Raising a lower bound with T1 and T2 operators, a few at a time: two C–O π bonds and one lone pair of Ni(CO)₄

Ni(CO)₄, tetrahedral at the metal. Bond lengths in Å: C8–O9 1.15. We keep 6 electrons in 5 atom-centred combinations of RHF/6-31G orbitals, and freeze the other 78. They are 1 = sp(O9), 2 = p(C8), 3 = p(O9), 4 = p′(C8), 5 = p′(O9).

Let a_p and b_p remove an up and a down electron from orbital p, and E_pq = a_p†a_q + b_p†b_q. Then H = Σ h_pq E_pq + ½ Σ (pq|rs) (E_pq E_rs − δ_qr E_ps) is defined by these rounded integrals, with h_pq = h_qp and (pq|rs) = (qp|rs) = (rs|pq). Any others are set to zero. That can drop small repulsion integrals, apart from their mean field, which we add to h. With that and the rounding, this H is only a model of the active space. Energies are in millihartree.
h11 = −4172, h22 = −2193, h33 = −3890, h44 = −2193, h55 = −3890, h23 = −177, h45 = −177
(11|11) = 895, (11|22) = 322, (11|33) = 755, (11|44) = 322, (11|55) = 755, (22|22) = 610, (22|33) = 368, (22|44) = 549, (22|55) = 360, (33|33) = 826, (33|44) = 360, (33|55) = 742, (44|44) = 610, (44|55) = 368, (55|55) = 826
(12|12) = 3, (13|13) = 110, (14|14) = 3, (15|15) = 110, (23|23) = 5, (24|24) = 31, (35|35) = 42, (45|45) = 5
(11|23) = −12, (11|45) = −12, (22|23) = 2, (33|23) = −5, (33|45) = −4, (44|45) = 2, (55|23) = −4, (55|45) = −5
(12|13) = −9, (14|15) = −9, (23|45) = 4, (24|35) = 4

E₀ is the lowest energy of this finite-basis H for N↑ = 3 up and N↓ = 3 down electrons. Write u_p = a_p†a_p and d_p = b_p†b_p for the occupations. ⟨H⟩ is linear in the moments, the expectation values of normal-ordered products, which make up the reduced density matrices (RDMs). As H is real, we can take the state to be real, so that a product and its adjoint have the same moment. We also average every state over exchanging up and down, so that ⟨d1⟩ = ⟨u1⟩ and so on. Minimizing ⟨H⟩ over all values of the moments that meet a chosen set of necessary conditions is a semidefinite program, and gives a lower bound (the variational 2-RDM method, or bootstrap).

The N-representability conditions that we impose are:
- Sum rules: ⟨(N↑ − 3)X⟩ = ⟨(N↓ − 3)X⟩ = 0, where X is 1, a_p†a_q or b_p†b_q.
- The square O†O has ⟨O†O⟩ ≥ 0 for every real combination O of the operators in a chosen basis, so that their moment matrix ⟨A†B⟩ is positive semidefinite. It has a block for each way of changing N↑ and N↓, up to exchanging them: a†a (with b†b and 1), a†b, aa, ba, a†a†, a†b†, a and a†. Complete blocks give the P (pair), Q (hole pair) and G (particle–hole) conditions.

For a cubic operator O, the three-body terms cancel in the anticommutator {O†, O} = O†O + OO†, which we take as its square. So ⟨{O†, O}⟩ ≥ 0 is one more condition on the same moments (Erdahl). Cubic operators in the basis get blocks of their own, with entries ⟨{A†, B}⟩. The blocks are a†aa (with b†ba) and b†aa, which if complete give the T2 condition, and aaa and baa, which give T1. As in the T2′ condition, block a†aa can also take linear operators L′ and L″, through ⟨(O + L′)†(O + L′) + (O + L″)(O + L″)†⟩ ≥ 0. We still write this as ⟨{O†, O}⟩, counting L′ and L″ among O's terms and marking them, as in a1′ and a1″.

This H is small enough to diagonalize, so we do that first. To make a trial state, we take the main kets of the exact lowest state, and optimize and round their amplitudes. This trial state, which we don't normalize, gives an upper bound. In its kets, pq creates the singlet pair a_p†b_q† + a_q†b_p†, and pp creates a_p†b_p†.
ψ = 200|11 33 55⟩ + 190|11 23 55⟩ + 190|11 33 45⟩ + 111|11 23 45⟩ + 89|11 22 55⟩ + 89|11 33 44⟩ + 32|11 22 45⟩ + 32|11 23 44⟩ + 8|11 24 35⟩ − 8|22 33 55⟩ − 8|33 44 55⟩ + 6|11 22 44⟩ − 5|11 22 33⟩ − 5|11 44 55⟩ − 3|22 33 45⟩ − 3|23 44 55⟩
Its energy is U ≈ −13638.317, and its correlation energy, counted from the determinant of its most occupied natural orbitals, is 65. The orbitals hold 2.00, 0.56, 1.44, 0.56 and 1.44 electrons. By the gap we mean U minus the lower bound, and by a gain or loss a rise or fall of the lower bound. We also use E₀ to judge our progress and decide when to stop.

We start with every linear and quadratic operator in the basis. The bound is then −13639.892.

At each step we look for single operators or small groups that would rule out the current minimizer, and shortlist them, mainly by cheap estimates that use ψ. We try each candidate by solving again, and keep the one that raises the bound most per operator. Those that we show or work through are picked afterwards: the winner, and a sample that favours large gains and violations. Choices are made before rounding, and ties or very near ties are broken arbitrarily. Gains, losses and computed bounds follow from the rounded gaps, so a very small gain or loss shows as zero. Moments, matrix entries, weights and other diagnostics are each rounded from unrounded values, so they can disagree in the last digits, or show as zero when small. Numbers are computed in floating point unless they are called proved. Proved bounds are rounded outwards, and the windows between them come from the printed numbers, as do percentages. By the minimizer we mean the optimal moments, taken near their analytic centre if they aren't unique.

The dual solution is a certificate: it writes ⟨H⟩ as the bound plus nonnegative terms, such as weighted squares. A term's slack is its value in ψ, so the slacks add up to the gap and show where the bound, or ψ, falls short. In a tight certificate, an operator's square can therefore have a large weight only if the operator nearly annihilates ψ. A certificate's split into squares isn't unique, so squares that we quote in different places can come from different splits.

Step 1. The gap is 1.575. We try 26 candidates, and show 4.
Terms with most slack, taking at most one from each block: the square of u2 + u4 + d2 + d4 + … with weight 142 has 1.25.
Gains from some candidates: b3†a3a2 and b3†a5a4 → 0.014; b3†a5a4 → 0.000; b5†a3a2 and b5†a5a4 → 0.014; b1a4a1, b1a5a1 and b4a5a4 → 0.000.
A larger group can help where its members can't. So when progress is slow, we may also add many of a block's operators at once, and repeatedly drop those that the certificate needs least. Of the groups along the way that are small enough for one step (never over 14) and keep over 15% of the gain that the pruning starts with, we take the one that gains most per operator. Blocks that are hardly violated or lack fewer than four operators are left out. A dash means that the operators added gain too little to be worth pruning, or that pruning left no such group. In block a†aa the pruning starts from only 64 of the missing operators.
block | lowest eigenvalue if complete | missing operators | gain from all | group left by pruning | its gain | per operator
a†aa | −0.0018 | 185 | 1.367 | u2a4, u2a5, a2†a4a3, a3†a5a2, d1a5, b2†b4a3, d2a4, d3a5, d4a5, b5†b4a4, d5a4, a4′ | 0.194 | 0.016
b†aa | −0.00039 | 50 | 0.193 | b2†a4a2, b2†a4a3, b2†a5a3, b3†a4a2, b3†a5a2, b3†a4a3, b5†a3a2, b5†a5a4 | 0.107 | 0.013
baa | −0.00036 | 50 | 0.179 | b1a2a1, b2a3a2, b4a4a2, b5a4a2, b5a5a2, b4a4a3, b5a5a3, b2a5a4 | 0.050 | 0.0063
We keep u2a4, u2a5, a2†a4a3, a3†a5a2, d1a5, b2†b4a3, d2a4, d3a5, d4a5, b5†b4a4, d5a4 and a4′.

Step 2. The gap is 1.381. We try 31 candidates, and show 4.
Slack in each block or other part of the certificate, leaving out any that rounds to zero: a†a 0.98, a†b 0.05, ba 0.04, a†a† 0.01, a†b† 0.05, a†aa 0.25.
Gains from some candidates: u5a4, b3†b4a3 and b4†b5a5 → 0.085; d1a4 → 0.008; b2†b4a2 → 0.043; b3†b5a2 → 0.051.
We again add many operators at once and prune them. In block a†aa the pruning starts from only 64 of the missing operators.
block | lowest eigenvalue if complete | missing operators | gain from all | group left by pruning | its gain | per operator
a†aa | −0.0026 | 173 | 1.173 | – | – | –
b†aa | −0.0011 | 50 | 0.214 | b2†a4a2, b2†a5a2, b2†a5a3, b3†a3a2, b3†a4a2, b3†a5a2, b3†a4a3, b3†a5a4, b4†a5a2, b4†a5a3, b5†a5a2, b5†a5a3 | 0.130 | 0.011
baa | −0.0011 | 50 | 0.207 | b1a4a1, b2a4a2, b2a5a2, b2a4a3, b3a4a3, b3a5a3, b4a5a4, b5a5a4 | 0.088 | 0.011
We keep b3†b5a2, which takes two electrons from p(C8) and p′(O9) and puts one into p(O9).

In tables, O combines the new operators, and perhaps some already in the basis, so that its square has a negative average at the minimizer.

Step 3. The gap is 1.330. We try 49 candidates, and show 5.
The minimizer has ⟨u3d4⟩ = 0.2320 (0.2295 in ψ). For A = b3†a5a4 and B = b3†a3a2,
⟨{A†, A}⟩ = ⟨u3⟩ − ⟨u3d4⟩ − ⟨u3d5⟩ + ⟨u4u5⟩ = 0.000254
⟨{A†, B}⟩ = ⟨a2†a3†a5a4⟩ = −0.000452, ⟨{B†, B}⟩ = ⟨u3⟩ + ⟨u2u3⟩ − ⟨u2d3⟩ − ⟨u3d3⟩ = 0.00066
So O = A + 0.6B has ⟨{O†, O}⟩ = −0.000051, against 0.000036 in ψ.
Adding b3†a3a2 and b3†a5a4 gains 0.004, though neither helps alone.
Other candidates:
add | O | ⟨{O†, O}⟩ | in ψ | gain
b3†b4a2, b4†b5a5, a4″, a5″ | (no short one found with round coefficients and a sizeable violation) | – | – | 0.147
b1†a4a1 | b1†a4a1 | −0.000076 | 0 | 0.005
b2†a5a4, b5†a5a2, b5†a4a3, b5†a5a3 | b2†a5a4 − 0.7 b5†a5a2 + 0.7 b5†a4a3 + 0.05 b5†a5a3 | −0.00031 | 0.00069 | 0.004
b1a5a1, b3a4a3, b4a5a4, b5a5a4 | b4a5a4 − 0.6 b5a5a4 + 0.03 b1a5a1 + 0.03 b3a4a3 | −0.00045 | 0.00027 | 0.005
We keep b3†b4a2, b4†b5a5, a4″ and a5″. The new certificate has a4″ in the square of u2a4 + 0.68 a4′ − 0.64 d5a4 − 0.46 a4″ + …, with weight 130.

Step 4. The gap is 1.183. We try 31 candidates, and show 2.
For A = b1†a4a1,
⟨{A†, A}⟩ = ⟨u1⟩ + ⟨u1u4⟩ − ⟨u1d1⟩ − ⟨u1d4⟩ = −0.000035
So O = A has ⟨{O†, O}⟩ = −0.000035, against 0 in ψ.
Adding b1†a4a1 gains 0.001.
Other candidates:
add | O | ⟨{O†, O}⟩ | in ψ | gain
d3a4 | (no short one found with round coefficients and a sizeable violation) | – | – | 0.067
We keep d3a4, which takes two electrons from p(O9) and p′(C8) and puts one into p(O9). The new certificate has d3a4 in the square of a4′ + 0.87 u2a4 − 0.6 a3†a5a2 − 0.3 d3a4 + …, with weight 283.

Step 5. The gap is 1.116. We try 31 candidates, and show 4.
Terms with most slack: the square of u4 + d4 + 0.86 u2 + 0.86 d2 + … with weight 75 has 0.64; the square of u2a4 + 0.97 a4′ − 0.67 a3†a5a2 − 0.61 d5a4 + … with weight 269 has 0.22.
For A = a5†a3a2, B = b2†b4a3, C = b3†b4a2 and D = b4†b3a3,
⟨{A†, A}⟩ = ⟨u5⟩ + ⟨u2u3⟩ − ⟨u2u5⟩ − ⟨u3u5⟩ = 0.00049
⟨{A†, B}⟩ = −⟨a2†b2†b5a4⟩ = 0.0058, ⟨{B†, B}⟩ = ⟨u2⟩ − ⟨u2u4⟩ − ⟨u2d3⟩ + ⟨u3d4⟩ = 0.214
⟨{A†, C}⟩ = ⟨a3†b3†b5a4⟩ = 0.0052, ⟨{B†, C}⟩ = −⟨a2†b2†b3a3⟩ = −0.122, ⟨{C†, C}⟩ = ⟨u3⟩ − ⟨u2d3⟩ + ⟨u2d4⟩ − ⟨u3u4⟩ = 0.306
⟨{A†, D}⟩ = −⟨a2†b4†b3a5⟩ = 0.0082, ⟨{B†, D}⟩ = 0, ⟨{C†, D}⟩ = 0, ⟨{D†, D}⟩ = ⟨u4⟩ − ⟨u3u4⟩ + ⟨u3d3⟩ − ⟨u3d4⟩ = 0.31
So O = A − 0.05B − 0.04C − 0.03D has ⟨{O†, O}⟩ = −0.00018, against 0.00059 in ψ.
Adding a5†a3a2 and b4†b3a3 gains 0.126, and separately they gain 0.042 and 0.028.
Other candidates:
add | O | ⟨{O†, O}⟩ | in ψ | gain
a5†a3a2, b5†b2a2, b5†b3a3 | a5†a3a2 − 0.05 b2†b4a3 + 0.05 b5†b3a3 − 0.04 b3†b4a2 − 0.04 b5†b2a2 | −0.00052 | 0.00034 | 0.152
a5†a3a2, b5†b2a3 | a5†a3a2 − 0.05 b2†b4a3 − 0.04 b3†b4a2 + 0.03 b5†b2a3 | −0.00026 | 0.00050 | 0.122
b5†a3a2 | b5†a3a2 | −0.00010 | 0.00024 | 0.001
We keep a5†a3a2 and b4†b3a3.

Step 6. The gap is 0.990. We try 30 candidates, and show 6.
Slack by part: a†a 0.64, a†b 0.01, ba 0.03, a†b† 0.08, a†aa 0.23.
Gains from some candidates: a3†a4a2 and b3†b2a5 → 0.055; b3†b4a3 → 0.006; b3†b2a4 → 0.009; b4†b2a2 → 0.043; b4†b5a4 → 0.028; b5†b2a3 → 0.040.
We again add many operators at once and prune them. In block a†aa the pruning starts from only 64 of the missing operators.
block | lowest eigenvalue if complete | missing operators | gain from all | group left by pruning | its gain | per operator
a†aa | −0.0034 | 165 | 0.782 | a3†a4a2, b2†b3a4, b3†b5a3, b3†b2a5, b4†b2a3, b5†b3a2, b5†b2a3 | 0.296 | 0.042
b†aa | −0.0018 | 50 | 0.235 | b3†a3a2, b3†a5a4, b4†a4a2, b4†a5a3, b5†a4a2, b5†a4a3, b5†a5a3 | 0.126 | 0.018
baa | −0.0018 | 50 | 0.241 | b1a2a1, b2a3a2, b3a3a2, b4a4a2, b5a4a2, b5a5a2, b4a4a3, b5a5a3 | 0.152 | 0.019
We keep b4†b2a2, which takes two electrons from p(C8) and puts one into p′(C8).

Step 7. The gap is 0.947. We try 30 candidates, and show 3.
add | O | ⟨{O†, O}⟩ | in ψ | gain
b3†b5a3 | a5†a3a2 − 0.45 b2†b4a3 − 0.36 b3†b5a3 − 0.11 b3†b4a2 − 0.1 b3†b5a2 − 0.03 b4†b2a2 | −0.00017 | 0.00062 | 0.027
b4†b3a2 | a5†a3a2 − 0.12 b4†b3a2 − 0.1 b4†b2a2 + 0.1 b4†b3a3 − 0.02 b2†b4a3 − 0.02 b3†b4a2 | −0.00012 | 0.00026 | 0.043
b5†b3a3 | a5†a3a2 + 0.09 b5†b3a3 − 0.07 b4†b2a2 + 0.06 b4†b3a3 − 0.024 b3†b4a2 − 0.02 b2†b4a3 | −0.000046 | 0.00030 | 0.041
We keep b4†b3a2, which takes two electrons from p(C8) and p(O9) and puts one into p′(C8).

Step 8. The gap is 0.904. We try 29 candidates, and show 4.
The minimizer has ⟨u1d4⟩ = 0.2815 (0.2799 in ψ). For A = b1†a4a1,
⟨{A†, A}⟩ = ⟨u1⟩ + ⟨u1u4⟩ − ⟨u1d1⟩ − ⟨u1d4⟩ = −0.000046
So O = A has ⟨{O†, O}⟩ = −0.000046, against 0 in ψ.
Adding b1†a4a1 gains 0.007.
Other candidates:
add | O | ⟨{O†, O}⟩ | in ψ | gain
b1†b5a1 | b1†b5a1 | −0.000044 | 0 | 0.010
b3†b2a5 | (no short one found with round coefficients and a sizeable violation) | – | – | 0.043
b4†b5a4 | a5″ + 0.94 b4†b5a4 − 0.92 d4a5 + 0.1 u2a4 − 0.06 a3†a5a2 − 0.06 d3a5 | −0.00019 | 0.0010 | 0.039
We keep b3†b2a5, which takes two electrons from p(C8) and p′(O9) and puts one into p(O9).

Step 9. The gap is 0.861. We try 30 candidates, and show 3.
The minimizer has ⟨u1d4⟩ = 0.2814 (0.2799 in ψ). For A = b1†a4a1,
⟨{A†, A}⟩ = ⟨u1⟩ + ⟨u1u4⟩ − ⟨u1d1⟩ − ⟨u1d4⟩ = −0.000045
So O = A has ⟨{O†, O}⟩ = −0.000045, against 0 in ψ.
Adding b1†a4a1 gains 0.005.
Other candidates:
add | O | ⟨{O†, O}⟩ | in ψ | gain
a2†a5a3 | (no short one found with round coefficients and a sizeable violation) | – | – | 0.046
b5†b3a2 | b4†b2a2 + 0.8 b5†b3a2 − 0.6 a5†a3a2 + 0.25 b4†b3a2 − 0.22 b4†b3a3 − 0.01 d2a4 | −0.000073 | 0.0015 | 0.012
We keep a2†a5a3, which takes two electrons from p(O9) and p′(O9) and puts one into p(C8).

Step 10. The gap is 0.815. We try 31 candidates, and show 3.
The minimizer has ⟨d2a4†a5⟩ = 0.1031 (0.1045 in ψ; coefficient 0 in ⟨H⟩) and ⟨u3d4⟩ = 0.2318 (0.2295 in ψ). For A = b5†a3a2, B = b4†a3a2 and C = b2†a4a2,
⟨{A†, A}⟩ = ⟨u5⟩ + ⟨u2u3⟩ − ⟨u2d5⟩ − ⟨u3d5⟩ = −0.00010
⟨{A†, B}⟩ = ⟨a4†a5⟩ − ⟨d2a4†a5⟩ − ⟨d3a4†a5⟩ = 0.00025, ⟨{B†, B}⟩ = ⟨u4⟩ + ⟨u2u3⟩ − ⟨u2d4⟩ − ⟨u3d4⟩ = 0.0003
⟨{A†, C}⟩ = −⟨a2†b3†b4a5⟩ = −0.005, ⟨{B†, C}⟩ = −⟨a2†b3†b4a4⟩ = 0.004, ⟨{C†, C}⟩ = ⟨u2⟩ + ⟨u2u4⟩ − ⟨u2d2⟩ − ⟨u2d4⟩ = 0.25
So O = A − 0.6B + 0.03C has ⟨{O†, O}⟩ = −0.00051, against 0.00036 in ψ.
Adding b2†a4a2, b4†a3a2 and b5†a3a2 gains 0.032, and separately they gain 0.000, 0.000 and 0.003.
Other candidates:
add | O | ⟨{O†, O}⟩ | in ψ | gain
u5a4 | (no short one found with round coefficients and a sizeable violation) | – | – | 0.049
b5†b4a5 | d5a4 − 0.98 b5†b4a5 − 0.77 a4″ − 0.24 d3a4 + 0.2 b3†b2a5 | −0.00035 | 0.0011 | 0.014
We keep u5a4, which takes two electrons from p′(C8) and p′(O9) and puts one into p′(O9).

Step 11. The gap is 0.766. We try 30 candidates, and show 7.
Gains from some candidates: a3†a4a2 → 0.032; b2†b4a2 → 0.012; b4†b1a1 → 0.029; b5†b1a1 → 0.035; b5†b2a3 → 0.017; b1†a4a1 and b1†a5a1 → 0.009; b1a2a1, b2a3a2 and b5a4a2 → 0.013.
We again add many operators at once and prune them. In block a†aa the pruning starts from only 64 of the missing operators.
block | lowest eigenvalue if complete | missing operators | gain from all | group left by pruning | its gain | per operator
a†aa | −0.0023 | 160 | 0.558 | a3†a4a2, b3†b5a3, b5†b3a2, b5†b2a3 | 0.103 | 0.026
b†aa | −0.0010 | 50 | 0.150 | b1†a4a1, b4†a4a2, b4†a5a2, b4†a5a3, b5†a4a2, b5†a4a3 | 0.044 | 0.0073
baa | −0.0011 | 50 | 0.163 | b1a2a1, b2a3a2, b3a3a2, b4a4a2, b5a4a2, b5a5a2, b4a4a3, b5a5a3 | 0.094 | 0.012
We keep b5†b1a1, which takes two electrons from sp(O9) and puts one into p′(O9).

With 26 operators added, the bound is −13639.048 and the gap is 0.731. We stop here to keep the program small.

Gains from completing one block: a†aa → 0.523; b†aa → 0.138; aaa → 0.000; baa → 0.143.
Completing every cubic block would leave a gap of 0.208.

To see which of the first 10 choices still matter, we take each out of the final basis in turn:
operators | gain when added | loss if removed now
u2a4, u2a5, a2†a4a3, a3†a5a2, d1a5, b2†b4a3, d2a4, d3a5, d4a5, b5†b4a4, d5a4, a4′ | 0.194 | 0.826
b3†b5a2 | 0.051 | 0.307
b3†b4a2, b4†b5a5, a4″, a5″ | 0.147 | 0.399
d3a4 | 0.067 | 0.264
a5†a3a2, b4†b3a3 | 0.126 | 0.133
b4†b2a2 | 0.043 | 0.153
b4†b3a2 | 0.043 | 0.100
b3†b2a5 | 0.043 | 0.133
a2†a5a3 | 0.046 | 0.070
u5a4 | 0.049 | 0.070

The sum-of-squares certificate for the conditions that we chose, rounded to rational numbers and verified in exact arithmetic, proves E₀ ≥ −13639.048. These are some of its main squares:
weight | operator | slack
328 | u3 + 0.95 u5 − 0.93 d2 − 0.93 d4 + … | 0.02
128 | u2 − 0.71 d5 + 0.7 u4 + 0.63 a3†a2 + … | 0.30
82 | b3†b2 + 0.63 d2 − 0.53 a3†a2 − 0.36 d3 + … | 0.07
638 | a4′ + 0.75 u2a4 − 0.53 d3a4 − 0.5 a5†a3a2 + … | 0.14
78 | u5a4 + 0.68 a5†a3a2 − 0.46 d2a4 − 0.41 a4″ + … | 0.03
24 | d3a4 − 0.98 b3†b2a5 − 0.88 a4″ − 0.57 u2a4 + … | 0.05
The operator b3†b2 − 0.6 d3 takes an electron from the antibonding combination of p(C8) and p(O9), φ2 − 0.6φ3 (where φ_p is orbital p), which holds only 0.03 down electrons. So its square averages to only 0.034 in ψ, against 0.28 for b3†b2 alone.

With the trial state, we have proved −13639.048 ≤ E₀ ≤ −13638.316, a window of 0.732, or 1.1% of ψ's correlation energy. Our earlier diagonalization gave E₀ ≈ −13638.336, so the lower bound is off by 0.712 and the upper by 0.020.